Boundary terms in a cluster bound for the Hubbard model on a two-dimensional net with triangles, four-rings and four sites per cell at n = 1

Spin-½ electrons move on an infinite two-dimensional lattice with sites A, B, C and D in each cell. Each cell's bonds, with the far end's cell offset in brackets, are of five types:
  α: A–B, A–D, B–C, C–D
  β: A–C
  γ: B–D
  δ: A–C(1,0), A–C(0,1)
  ζ: A–C(1,1)
Coordination numbers are 6 for A and C, and 3 for B and D.

  H = −Σ_bonds t T_ij + Σ_sites U d_i,

with T_ij = Σ_σ (c†_iσ c_jσ + h.c.), n_i = n_i↑ + n_i↓ and d_i = n_i↑ n_i↓. Here t = 1 and U = 1. There is n = 1 electron per site, and e is the ground-state energy per site.

Take the cluster A00 B00 C00 D00 C01 C11, with sites numbered 1 to 6 in that order. Sites are named by position, so B10 is site B of cell (1,0). Which equalities between the means of equivalent operators raise its lower bound on e most, starting from equal weights?

Bounds are rounded outwards (lower ones down, upper ones up). Gaps and percentages come from the printed numbers.

Averaging a ground state over the lattice's symmetries keeps its energy and gives equivalent terms equal means. The equivalent sites are A ~ C and B ~ D. So if a cluster operator h has the same total coefficient, for each type of term, as one cell of H − μ Σ n_i, then 4e − 4μ = ⟨h⟩, which is at least the lowest level λ of h over all sectors of particle number and Sᶻ. Each bound has its own best μ, and a cluster's means refer to a mixture of the lowest states of h with the right density. The cluster has the bonds α 12 14 23 34, β 13, γ 24, δ 15, ζ 16. Equal weights give
  h = −(T_12 + T_13 + T_14 + T_16 + T_23 + T_24 + T_34) − 2 T_15 + 0.5(d_1 + d_3 + d_5 + d_6) + (d_2 + d_4) − μ[0.5(n_1 + n_3 + n_5 + n_6) + (n_2 + n_4)],
and e ≥ −1.9325 at μ ≈ 1.33. The largest sector has 400 states. Some of the means that should agree are (uncertified)
  d_1 0.223, d_3 0.059, d_5 0.438, d_6 0.824;
  T_12 0.405, T_23 1.179;
  n_1 0.964, n_3 0.524, n_5 1.339, n_6 1.818.

Upper bounds come from trial states. Uncorrelated sites, filled at random so as to minimize just the on-site terms, have energy 0. A Hartree–Fock state with no appreciable local spins and about equal densities on equivalent sites gives e ≤ −1.3656. Separate strips holding 8/9 of the bonds, in matrix-product states of bond dimension 50, give e ≤ −1.2513. A gap is the distance from a lower bound to −1.3656, relative to the energy 1.3656 gained over the uncorrelated sites.

If operators F and G are equivalent in the lattice, a multiple of F − G may be added to h, and the best one forces ⟨F⟩ = ⟨G⟩. Below, operators are averaged over the permutations generated by (2 4). We write S_i for the spin at i and X_ij = Σ_σ (c†_iσ c_jσ + h.c.) n_i,−σ. For the five types of operator whose means disagree most, among simple ones on up to three orbitals, imposing just the most violated relation gives
  n_5 n_6 − n_3 n_5, with mean 1.683: e ≥ −1.8365;
  n_6 − n_3, with mean 1.294: e ≥ −1.8287;
  n_1 T_23 − n_3 T_12, with mean 1.009: e ≥ −1.8437;
  n_5 d_6 − n_3 d_5, with mean 0.826: e ≥ −1.8836;
  T_23 − T_12, with mean 0.774: e ≥ −1.8392.
Each step below makes such trials and keeps the best, reoptimizing all coefficients. An arrow is a translation, and ~ another symmetry.
step | F | G | their sites | ⟨F⟩, ⟨G⟩ before | both after | lower bound | its rise as a share of the starting gap
1 | n_6 | n_3 | C11 → C00 | 1.818, 0.524 | 0.962 | −1.8287 | 18%
2 | T_23 | T_12 | B00 C00 ~ A00 B00 | 0.950, 0.411 | 0.498 | −1.8065 | 3.9%
3 | X_32 | X_12 | C00 B00 ~ A00 B00 | 0.519, 0.242 | 0.254 | −1.7884 | 3.2%
4 | n_5 | n_1 | C01 ~ A00 | 1.267, 0.966 | 1.073 | −1.7735 | 2.6%
5 | n_6 d_1 | n_1 d_6 | C11 A00 ~ A00 C11 | 0.270, 0.132 | 0.303 | −1.7675 | 1.1%
6 | n_3 T_24 | n_1 T_24 | C00 B00 D00 ~ A00 B00 D00 | 1.944, 1.625 | 1.624 | −1.7569 | 1.9%
7 | S_5·S_6 | S_3·S_5 | C01 C11 ~ C00 C01 | 0.026, −0.099 | 0.013 | −1.7563 | 0.1%
8 | X_65 | X_53 | C11 C01 ~ C01 C00 | 0.005, −0.164 | 0.013 | −1.7560 | 0.1%
9 | n_2 n_3 | n_1 n_2 | B00 C00 ~ A00 B00 | 0.985, 0.937 | 0.953 | −1.7549 | 0.2%
10 | X_23 | X_21 | B00 C00 ~ B00 A00 | 0.269, 0.229 | 0.236 | −1.7539 | 0.2%
11 | n_3 d_1 | n_1 d_3 | C00 A00 ~ A00 C00 | 0.315, 0.291 | 0.314 | −1.7534 | 0.1%
12 | n_3 T_12 | n_1 T_23 | C00 A00 B00 ~ A00 B00 C00 | 0.513, 0.490 | 0.500 | −1.7529 | 0.1%

At step 4 the largest mismatch, 0.460 between X_65 and X_53, would have gained 0.0019, against 0.0149 for the one kept. Steps 3, 5, 6, 7, 8, 9, 10, 11 and 12 bring in operators that h did not contain. Rounded to three decimals, the final certificate, at μ = 1.408, adds to h
  0.597(n_6 − n_3) + 0.596(T_23 − T_12) + 0.282(X_32 − X_12) + 0.286(n_5 − n_1) + 0.43(n_6 d_1 − n_1 d_6) + 0.159(n_3 T_24 − n_1 T_24) + 0.062(S_5·S_6 − S_3·S_5) + 0.021(X_65 − X_53) + 0.232(n_2 n_3 − n_1 n_2) + 0.199(X_23 − X_21) + 0.202(n_3 d_1 − n_1 d_3) + 0.159(n_3 T_12 − n_1 T_23).
With 0, 1, 2, … electrons the lowest levels are about 0.00, −4.70, −9.44, −11.12, −12.642, −12.643, −12.644, −12.644, −12.643, −12.596, −12.11, −9.92, −7.26. The proved minimum gives e ≥ [−12.6441 + 1.408 × 4]/4 ≥ −1.7531. A separate certificate, not shown, has less rounded coefficients, and its own minimum over all particle numbers gives −1.7529.

Optimizing the weights of H's terms imposes 7 relations and gives −1.7550. Whole families, with P_ij = c†_i↑ c†_i↓ c_j↓ c_j↑ + h.c., Y_ij = Σ_σ (c†_iσ c_jσ + h.c.)(n_i,−σ − n_j,−σ)², S_ij = ½ c†_i σ c_j + h.c. (σ being the Pauli matrices) and R_kij = c†_k↑ c†_k↓ (c_i↓ c_j↑ + c_j↓ c_i↑) + h.c., add to that:
family | more relations | lower bound | share of that gap closed
+ X_ij | 7 | −1.7528 | 0.6%
+ n_i d_j | 7 | −1.7537 | 0.3%
+ Y_ij | 2 | −1.7541 | 0.2%
+ d_i d_j | 2 | −1.7541 | 0.2%
+ n_k S_i·S_j | 3 | −1.7542 | 0.2%
+ T_ij | 1 | −1.7543 | 0.2%
+ n_i n_j | 2 | −1.7543 | 0.2%
+ S_k·S_ij | 3 | −1.7544 | 0.2%
+ S_i·S_j | 2 | −1.7545 | 0.1%
+ P_ij | 2 | −1.7545 | 0.1%
+ n_k n_i n_j | 1 | −1.7546 | 0.1%
+ d_k S_i·S_j | 3 | −1.7547 | 0.1%
+ n_k T_ij | 3 | −1.7547 | 0.1%
+ d_k T_ij | 3 | −1.7547 | 0.1%
+ R_kij | 3 | −1.7548 | 0.1%
+ the families on up to two orbitals together | 25 | −1.7516 | 0.9%
+ the families on up to three orbitals together | 44 | −1.7513 | 1.0%
The first eight families' largest mismatches at the optimized weights are X_65 −0.037 against X_53 −0.498; n_5 d_6 0.316 against n_3 d_5 0.277; Y_56 −0.071 against Y_35 −0.559; d_5 d_6 0.080 against d_3 d_5 0.063; n_1 S_2·S_4 −0.323 against n_3 S_2·S_4 −0.348; T_56 −0.143 against T_35 −0.888; n_5 n_6 1.226 against n_3 n_5 1.160; S_2·S_34 −0.101 against S_2·S_14 −0.130.
The last row took 2 s from a warm start, and the twelve chosen relations reach 99.1% of its gain over their starting point.

The gap 0.3857 of the best bound splits among the terms of H by the difference of their uncertified means:
term | coefficient per site | mean in the bound | in the best trial state | part of the gap
d_i on A and C | 0.5 | 0.29113 | 0.34755 | 0.0282
d_i on B and D | 0.5 | 0.15082 | 0.16848 | 0.0088
T_ij on α bonds | −1 | 0.48877 | 0.52815 | −0.0394
T_ij on β bonds | −0.25 | 0.40693 | 0.08419 | 0.0807
T_ij on γ bonds | −0.25 | 1.48345 | 1.62315 | −0.0349
T_ij on δ bonds | −0.5 | 1.61083 | 0.89165 | 0.3596
T_ij on ζ bonds | −0.25 | 0.82187 | 0.89126 | −0.0173

Result: −1.7513 ≤ e ≤ −1.3656, a gap of 28%. The lower bound comes from adding the families on up to three orbitals together, by a separate certificate that is not shown.